Contact forces on a line: energy bounds for AAB, AAC and AABC with masses 2 : 1 : 6

Particles on a continuous line, at zero total momentum, have H = Σpᵢ²/2mᵢ − Σgᵢⱼ δ(xᵢ − xⱼ), with ħ = 1, masses m_A = 2, m_B = 1 and m_C = 6, and couplings g_AA = −1, g_AB = 4, g_AC = 3 and g_BC = −1. Like particles are bosons. Bound the bottom E of the spectrum of AAB, AAC and AABC, and test its stability.

Bounds given as decimals are rounded outwards (lower ones down, upper ones up), and decimal values of ε down. Percentages come from the printed numbers.

Pairs. If the kinetic energy is shared out as Σaᵢⱼpᵢⱼ², with pᵢⱼ conjugate to xᵢ − xⱼ, each attractive pair contributes at least −g²/4a. With μ the reduced mass, the naive a = 1/[2μ(N − 1)], for N particles, drops the pairs' overall motion, and Hall and Post's a = (mᵢ + mⱼ)/(2μΣm) does not. Their optimized version also mixes spectators' momenta into each pᵢⱼ (particles are numbered alphabetically). Percentages are gaps to the best upper bound, relative to its size.
For AAB, the attractive pairs AB get a = 3/8 and E ≥ 2 × (−32/3) = −64/3 (117%), or a = 9/20 and E ≥ 2 × (−80/9) = −160/9 (80%). With p₁₃ = (p₁ − p₃)/2 − (2/17)p₂, the shares can be a = 0.65414, rounded down, and E ≥ −12.230 (24%).
For AAC, the attractive pairs AC get a = 1/6 and E ≥ 2 × (−27/2) = −27 (136%), or a = 4/15 and E ≥ 2 × (−135/16) = −135/8 (48%). With p₁₃ = (p₁ − p₃)/2 − (22/59)p₂, the shares can be a = 0.3279, rounded down, and E ≥ −13.73 (20%).
For AABC, the attractive pairs AB and AC get a = (1/4, 1/9) and E ≥ 2 × (−16) + 2 × (−81/4) = −145/2 (201%), or a = (9/44, 8/33) and E ≥ 2 × (−176/9) + 2 × (−297/32) ≥ −57.68 (139%). With p₁₃ = (p₁ − p₃)/2 + (5/64)p₂ + (19/96)p₄ and p₁₄ = (p₁ − p₄)/2 − (29/104)p₂ − (3/52)p₃, the shares can be a = (0.4887, 0.2683), rounded down, and E ≥ −33.15 (37%).

Orderings. Cut space into the orderings of the particles, and split each contact's g into shares y and y′ for the two orderings that meet there. In one ordering, give the particles numbers u that step up by y from left to right. Completing the squares |∂ᵢΨ + 2mᵢuᵢΨ|², with Σmu shifted to 0, absorbs those shares and leaves the energy ε = −2[Σmu² − (Σmu)²/Σm], so E ≥ min ε. One choice is y = g/2. Another is Barta's, 2mᵢuᵢ = −∂ᵢ ln ψ for ψ = exp(−Σκᵢⱼ|xᵢ − xⱼ|) with κ = μg, and then ε is ψ's local energy. Mirror images are counted together.
For AAB, κ = −1 (AA) and 8/3 (AB).
ordering | ε for y = g/2 | 2mu from ψ | its ε
AAB | −27/5 | −5/3, −11/3, 16/3 | −329/18
ABA | −32 | −5/3, 0, 5/3 | −25/18
Halving is limited by ABA, where u = (0, 2, 4) and E ≥ −2[36 − 10²/5] = −32 (225%). Barta's choice is limited by AAB, and gives E ≥ −329/18 (86%).
For AAC, κ = −1 (AA) and 9/2 (AC).
ordering | ε for y = g/2 | 2mu from ψ | its ε
AAC | −8 | −7/2, −11/2, 9 | −139/8
ACA | −18 | −7/2, 0, 7/2 | −49/8
Halving is limited by ACA, where u = (0, 3/2, 3) and E ≥ −2[63/2 − 15²/10] = −18 (57%). Barta's choice is limited by AAC, and gives E ≥ −139/8 (52%).
For AABC, κ = −1 (AA), 8/3 (AB), 9/2 (AC) and −6/7 (BC).
ordering | ε for y = g/2 | 2mu from ψ | its ε
AABC | −108/11 | −37/6, −49/6, 130/21, 57/7 | −50.87
AACB | −8 | −37/6, −49/6, 69/7, 94/21 | −44.30
ABAC | −1087/11 | −37/6, 6/7, −17/6, 57/7 | −17.41
ABCA | −203/11 | −37/6, 6/7, −6/7, 37/6 | −19.45
ACAB | −443/11 | −37/6, 6/7, 5/6, 94/21 | −19.76
BAAC | −213/11 | −94/21, −5/6, −17/6, 57/7 | −17.73
Halving is limited by ABAC, where u = (0, 2, 4, 11/2) and E ≥ −2[435/2 − 43²/11] = −1087/11 (310%). Barta's choice is limited by AABC, and gives E ≥ −50.87 (111%).

Best shares. Maximizing min ε, with y + y′ ≥ g at each contact, is a convex problem, whose solution is rounded here. The last column compares its multipliers with the orderings' probabilities in the best one-term trial state, each rounded so that they add up to 1. For AAB:
ordering | y | ε | probability
AAB | −0.5, 2.82 | −11.068 | 0.696 / 0.552
ABA | 1.18, 1.18 | −11.140 | 0.304 / 0.448
So E ≥ −11.140, and with six decimals in y, E ≥ −11.090 (13%, 0.05 s).
For AAC:
ordering | y | ε | probability
AAC | −0.5, 1.78 | −11.74 | 0.569 / 0.488
ACA | 1.22, 1.22 | −11.91 | 0.431 / 0.512
So E ≥ −11.91, and with six decimals in y, E ≥ −11.81 (3.3%, 0.02 s).
For AABC:
ordering | y | ε | probability
AABC | −0.5, 3.79, −1.94 | −24.90 | 0.113 / 0.071
AACB | −0.5, 2.23, 0.94 | −24.78 | 0.174 / 0.130
ABAC | 1.43, 0.21, 1.17 | −25.01 | 0.122 / 0.144
ABCA | 2.16, −0.5, 1.83 | −24.79 | 0.176 / 0.194
ACAB | 1.52, 0.77, 1.84 | −25.02 | 0.244 / 0.264
BAAC | 2.57, −0.5, 1.48 | −24.77 | 0.171 / 0.197
So E ≥ −25.02, and with six decimals in y, E ≥ −24.88 (3.2%, 0.04 s).

Upper bounds. The state exp(−Σ c × gap between neighbours) is continuous if each rate c depends only on the two groups that the gap separates, and an ordering then has weight Π1/c, as does its mirror image.
For AAB, ψ has c = 5/3 (A|AB) and 16/3 (B|AA), and the weighted mean of its ε gives E ≤ −205/26. Rates (2.9, 4.7) give −9.575, and a sum of six such terms gives −9.852 (0.3 s).
For AAC, ψ has c = 7/2 (A|AC) and 9 (C|AA), and the weighted mean of its ε gives E ≤ −707/64. Rates (4, 8.4) give −11.35, and a sum of six such terms gives −11.43 (0.3 s).
For AABC, ψ has c = 37/6 (A|ABC), 94/21 (B|AAC), 57/7 (C|AAB), 43/3 (AA|BC) and 223/42 (AB|AC), and the weighted mean of its unrounded ε gives E ≤ −23.18. Rates (6.4, 4.7, 8.6, 13, 6.4) give −23.78, and a sum of six such terms gives −24.12 (1.9 s).

Result. The same method bounds the fragments, whose energies are the break-up thresholds. For AAB, −11.090 ≤ E ≤ −9.852. The thresholds obey E(AB) ≥ −16/3 and E(AA) ≥ 0, so AAB is stable by at least 4.5. For AAC, −11.81 ≤ E ≤ −11.43. The thresholds obey E(AC) ≥ −27/4 and E(AA) ≥ 0, so AAC is stable by at least 4.6. For AABC, −24.88 ≤ E ≤ −24.12. The thresholds obey E(AC) + E(AB) ≥ −12.09, E(AAC) ≥ −11.81, E(ABC) ≥ −11.50 and E(AAB) ≥ −11.09, and the rest are no lower than the last, so AABC is stable by at least 12.